Quantum bond vibrations in a C₁₉H₁₃ skeleton with three six-membered rings and one eight-membered ring

In a Su–Schrieffer–Heeger model without Coulomb terms, 19 π electrons in all, each of spin ½, move on 19 carbon atoms, bonded along 1–2–3–4–5–6–7–8–9–10–11–12–13–8, 1–10, 4–9, 5–19–18–17–16–15–14–6. The one-electron matrix h has −t on each of the 22 bonds, and each t is the coordinate of its own untruncated oscillator, with the potential (t − 1)²/κ and the quantum ω. In units of an unstrained bond's hopping, κ = 0.6 and ω = 0.2. Enclose the ground energy E, counted from the free oscillators' zero-point energy.

Bounds are rounded outwards (lower ones down, upper ones up), and both terms of a bond's energy are rounded so as to lower it. The tables' gaps come from the printed numbers.

At t = 1, det(x + h) = x(x − 1)(x + 1)(x¹⁶ − 21x¹⁴ + 179x¹² − 804x¹⁰ + 2057x⁸ − 3003x⁶ + 2337x⁴ − 790x² + 47). The occupied Hückel levels are −2.516, −2.065, −1.768, −1.668, −1.448, −1.197, −1.000, −0.947, −0.273, 0, the last singly, which before rounding give −25.762. A Lewis structure that doubles 2–3, 4–9, 5–19, 6–14, 7–8, 10–11, 12–13, 15–16, 17–18, at t = 1.6, gives E ≤ −9·2.6 = −23.4.

At any geometry the electrons' energy is at least −tr|X|, with X = h − μ, and tr|X| ≤ tr(A + XA⁻¹X)/2 for every matrix A > 0. That is quadratic in the t's, so H lies above a set of softened harmonic oscillators. For μ = 0 and a diagonal A, each atom adds −A/2. A bond gains −ct², with c the mean of 1/A on its two atoms, and its ground energy is −c/(1 − κc) + (ω/2)(√(1 − κc) − 1).
A = 2.1, as in McClelland's bound, gives E ≥ −19·1.05 − 22(0.6667 + 0.0155) = −34.9584. Better, take A = 2 on the 13 atoms with two bonds and 2.4 on the six atoms with three bonds:
nine bonds of type 2–2: c = 1/2, 1 − κc = 7/10, energy −0.7143 − 0.0164
eight bonds of type 2–3: c = 11/24, 1 − κc = 29/40, energy −0.6322 − 0.0149
five bonds of type 3–3: c = 5/12, 1 − κc = 3/4, energy −0.5556 − 0.0134
So E ≥ −(13·2 + 6·2.4)/2 − 9·0.7307 − 8·0.6471 − 5·0.569 = −34.7981.

From above, relaxing the bonds to t = 1 + κp, with p the bond order, moves the levels to −3.35, −2.78, −2.42, −2.27, −2.00, −1.60, −1.36, −1.30, −0.49, 0, at an elastic cost of 4.700. From the unrounded levels, that determinant gives E ≤ −30.418, and mixing in states with one phonon and one electron–hole pair gives E ≤ −30.551 (50 ms). The tables give upper minus lower bound relative to the upper bound's gain over Hückel, here 4.789. The choice A = |X|, with μ at the Fermi level, makes the inequality exact at one geometry, but here μ lies on the half-filled level, so |X| is singular. The first two rows are worked above, and the last bound is a separate certificate with a full matrix A.
A | E ≥ | gap
a number | −34.9584 | 92%
by number of bonds | −34.7981 | 89%
optimized (10 ms) | −31.198 | 14%

The optimized A leaves frequencies of 0.46 to 0.87 times ω. Against the determinant it loses 0.780, 24% of that in the potential's minimum and 76% in zero-point energy, while the phonon admixture gains 0.133. Uncertified:
bonds | relaxed t | mean t in the lower bound
1–2, 11–12 | 1.42 | 1.41
1–10, 10–11 | 1.33 | 1.32
2–3 | 1.39 | 1.38
3–4 | 1.36 | 1.36
4–5 | 1.29 | 1.28
4–9 | 1.31 | 1.31
5–6 | 1.28 | 1.27
5–19 | 1.31 | 1.32
6–7 | 1.45 | 1.42
6–14 | 1.21 | 1.24
7–8 | 1.28 | 1.29
8–9 | 1.32 | 1.31
8–13 | 1.37 | 1.36
9–10 | 1.32 | 1.32
12–13 | 1.38 | 1.38
14–15 | 1.50 | 1.46
15–16 | 1.26 | 1.29
16–17 | 1.46 | 1.43
17–18 | 1.29 | 1.32
18–19 | 1.44 | 1.41

one change | range of relaxed t | E ≥, optimized A | E ≤ | gap
ω = 0.03 | as above | −30.638 | −30.441 | 4.2%
ω = 0.3 | as above | −31.486 | −30.606 | 18%
ω = 0.5 | as above | −32.021 | −30.702 | 27%
ω = 1 | as above | −33.226 | −30.889 | 46%
κ = 0.1 | 1.04 to 1.08 | −26.742 | −26.562 | 23%
κ = 0.2 | 1.08 to 1.15 | −27.654 | −27.361 | 18%
κ = 0.3 | 1.12 to 1.23 | −28.551 | −28.159 | 16%
κ = 1.2 | 1.34 to 2.08 | −36.420 | −35.369 | 11%
κ = 1.5 | 1.39 to 2.38 | −39.028 | −37.799 | 10%